Boundary terms in a cluster bound for the Hubbard model on the tetrahelix at n = 1

Spin-½ electrons move on an infinite one-dimensional lattice. The bonds are of three types:
  α (first neighbours): j–(j+1), with t = 1
  β (second neighbours): j–(j+2), with t = 0.25
  γ (third neighbours): j–(j+3), with t = 1
Each site has six bonds.

  H = −Σ_bonds t T_ij + Σ_sites U d_i,

with T_ij = Σ_σ (c†_iσ c_jσ + h.c.), n_i = n_i↑ + n_i↓ and d_i = n_i↑ n_i↓. Here U = 8. There is n = 1 electron per site, and e is the ground-state energy per site.

Take 6 consecutive sites, numbered 1 to 6. Which equalities between the means of equivalent operators raise its lower bound on e most, once the weights of H's own terms are optimized?

Bounds are rounded outwards (lower ones down, upper ones up). Gaps and percentages come from the printed numbers.

Averaging a ground state over the lattice's symmetries keeps its energy and gives equivalent terms equal means. So if a cluster operator h has the same total coefficient, for each type of term, as one cell of H − μ Σ n_i, then e − μ = ⟨h⟩, which is at least the lowest level λ of h over all sectors of particle number and Sᶻ. Each bound has its own best μ, and a cluster's means refer to a mixture of the lowest states of h with the right density. The cluster has the bonds α 12 23 34 45 56, β 13 24 35 46, γ 14 25 36. Equal weights give
  h = −0.2(T_12 + T_23 + T_34 + T_45 + T_56) − 0.0625(T_13 + T_24 + T_35 + T_46) − (1/3)(T_14 + T_25 + T_36) + (4/3)(d_1 + d_2 + d_3 + d_4 + d_5 + d_6) − μ[(1/6)(n_1 + n_2 + n_3 + n_4 + n_5 + n_6)],
and e ≥ −0.9217 at μ ≈ 5.00. The largest sector has 400 states. Some of the means that should agree are (uncertified)
  T_12 0.227, T_23 0.155, T_34 0.317;
  T_13 0.022, T_24 0.054;
  T_14 1.312, T_25 1.239.
The optimized weights, at μ = 4.46, round to
  h = −0.45(T_12 + T_56)/2 − 0.49(T_23 + T_45)/2 − 0.06 T_34 − 0.1(T_13 + T_46)/2 − 0.15(T_24 + T_35)/2 − 0.25(T_14 + T_36)/2 − 0.75 T_25 + 1.03(d_1 + d_6)/2 + 6.28(d_2 + d_5)/2 + 0.69(d_3 + d_4)/2 − 0.62(n_1 + n_6)/2 − 3.38(n_2 + n_5)/2 − 0.46(n_3 + n_4)/2.
With 0, 1, 2, … electrons the lowest levels are about 0.00, −2.51, −4.20, −4.58, −4.95, −5.19, −5.367, −5.26, −5.13, −4.87, −4.56, −3.16, −0.92. The proved minimum gives e ≥ −5.3669 + 4.46 = −0.9069.

Upper bounds come from trial states. Uncorrelated sites, filled at random so as to minimize just the on-site terms, have energy 0. A Hartree–Fock state in a doubled cell (local spins up to 0.45, hardly any net spin) gives e ≤ −0.4544. Matrix-product states of bond dimension 16, 40 and 100 give e ≤ −0.4624, −0.5023 and −0.5088. A gap is the distance from a lower bound to −0.5088, relative to the energy 0.5088 gained over the uncorrelated sites.

If operators F and G are equivalent in the lattice, a multiple of F − G may be added to h, and the best one forces ⟨F⟩ = ⟨G⟩. Below, operators are averaged over the permutations generated by (1 6)(2 5)(3 4). We write S_i for the spin at i, X_ij = Σ_σ (c†_iσ c_jσ + h.c.) n_i,−σ and S_ij = ½ c†_i σ c_j + h.c. (σ being the Pauli matrices). For the five types of operator whose means disagree most, among simple ones on up to three orbitals, imposing just the most violated relation gives
  S_1·S_24 − S_3·S_46, with mean 0.150: e ≥ −0.8888;
  X_35 − X_13, with mean 0.104: e ≥ −0.8882;
  S_3·S_24 − S_2·S_13, with mean 0.074: e ≥ −0.9028;
  S_3·S_26 − S_2·S_15, with mean 0.058: e ≥ −0.9032;
  S_2·S_46 − S_1·S_35, with mean 0.049: e ≥ −0.9032.
Each step below makes such trials and keeps the best, reoptimizing all coefficients.
step | F | G | ⟨F⟩, ⟨G⟩ before | both after | lower bound | its rise as a share of the starting gap
1 | X_35 | X_13 | 0.107, 0.003 | 0.072 | −0.8882 | 4.7%
2 | S_1·S_34 | S_3·S_56 | 0.021, −0.027 | 0.008 | −0.8843 | 1.0%
3 | S_2·S_46 | S_1·S_35 | 0.014, −0.013 | −0.005 | −0.8832 | 0.3%
4 | n_1 S_3·S_4 | n_3 S_5·S_6 | −0.039, −0.065 | −0.062 | −0.8828 | 0.1%
5 | X_12 | X_21 | 0.073, 0.069 | 0.071 | −0.8827 | 0.03%
6 | X_24 | X_31 | 0.061, 0.055 | 0.059 | −0.8826 | 0.03%

Optimizing the weights of H's terms imposes 8 relations and gives −0.9069. Whole families, with P_ij = c†_i↑ c†_i↓ c_j↓ c_j↑ + h.c., Y_ij = Σ_σ (c†_iσ c_jσ + h.c.)(n_i,−σ − n_j,−σ)² and R_kij = c†_k↑ c†_k↓ (c_i↓ c_j↑ + c_j↓ c_i↑) + h.c., add to that:
family | more relations | lower bound | share of that gap closed
+ S_k·S_ij | 14 | −0.8825 | 6.1%
+ X_ij | 10 | −0.8838 | 5.8%
+ d_k T_ij | 14 | −0.8921 | 3.7%
+ R_kij | 14 | −0.8974 | 2.4%
+ n_k T_ij | 14 | −0.8987 | 2.1%
+ d_k S_i·S_j | 14 | −0.8998 | 1.8%
+ Y_ij | 4 | −0.9013 | 1.4%
+ n_i d_j | 10 | −0.9022 | 1.2%
+ n_k S_i·S_j | 14 | −0.9041 | 0.7%
+ P_ij | 4 | −0.9049 | 0.5%
+ S_i·S_j | 4 | −0.9061 | 0.2%
+ d_i d_j | 4 | −0.9062 | 0.2%
+ n_i n_j | 4 | −0.9065 | 0.1%
+ n_k n_i n_j | 4 | −0.9067 | 0.1%
+ the families on up to two orbitals together | 40 | −0.8827 | 6.1%
+ the families on up to three orbitals together | 128 | −0.8820 | 6.3%
The first eight families' largest mismatches at the optimized weights are S_1·S_24 0.068 against S_3·S_46 −0.082; X_35 0.107 against X_13 0.003; d_1 T_34 0.008 against d_3 T_56 −0.021; R_326 0.071 against R_215 0.057; n_3 T_46 −0.001 against n_1 T_24 −0.016; d_2 S_3·S_4 −0.006 against d_3 S_4·S_5 −0.009; Y_23 0.183 against Y_34 0.135; n_1 d_4 0.014 against n_3 d_6 0.006.
The last row took 6 s from a warm start, and the six chosen relations reach 98% of its gain over their starting point.

The gap 0.3732 of the best bound splits among the terms of H by the difference of their uncertified means:
term | coefficient per site | mean in the bound | in the best trial state | part of the gap
d_i | 8 | 0.06994 | 0.04890 | −0.1683
T_ij on α bonds | −1 | 0.12304 | 0.41840 | −0.2954
T_ij on β bonds | −0.25 | 0.01335 | 0.00290 | 0.0026
T_ij on γ bonds | −1 | 1.31508 | 0.48089 | 0.8342
These approximate parts add up to 0.3731.

Result: −0.8820 ≤ e ≤ −0.5088, a gap of 73%. The lower bound comes from adding the families on up to three orbitals together, by a separate certificate that is not shown. The best mean-field energy found, −0.4544, is too high by 0.0544 to 0.4276.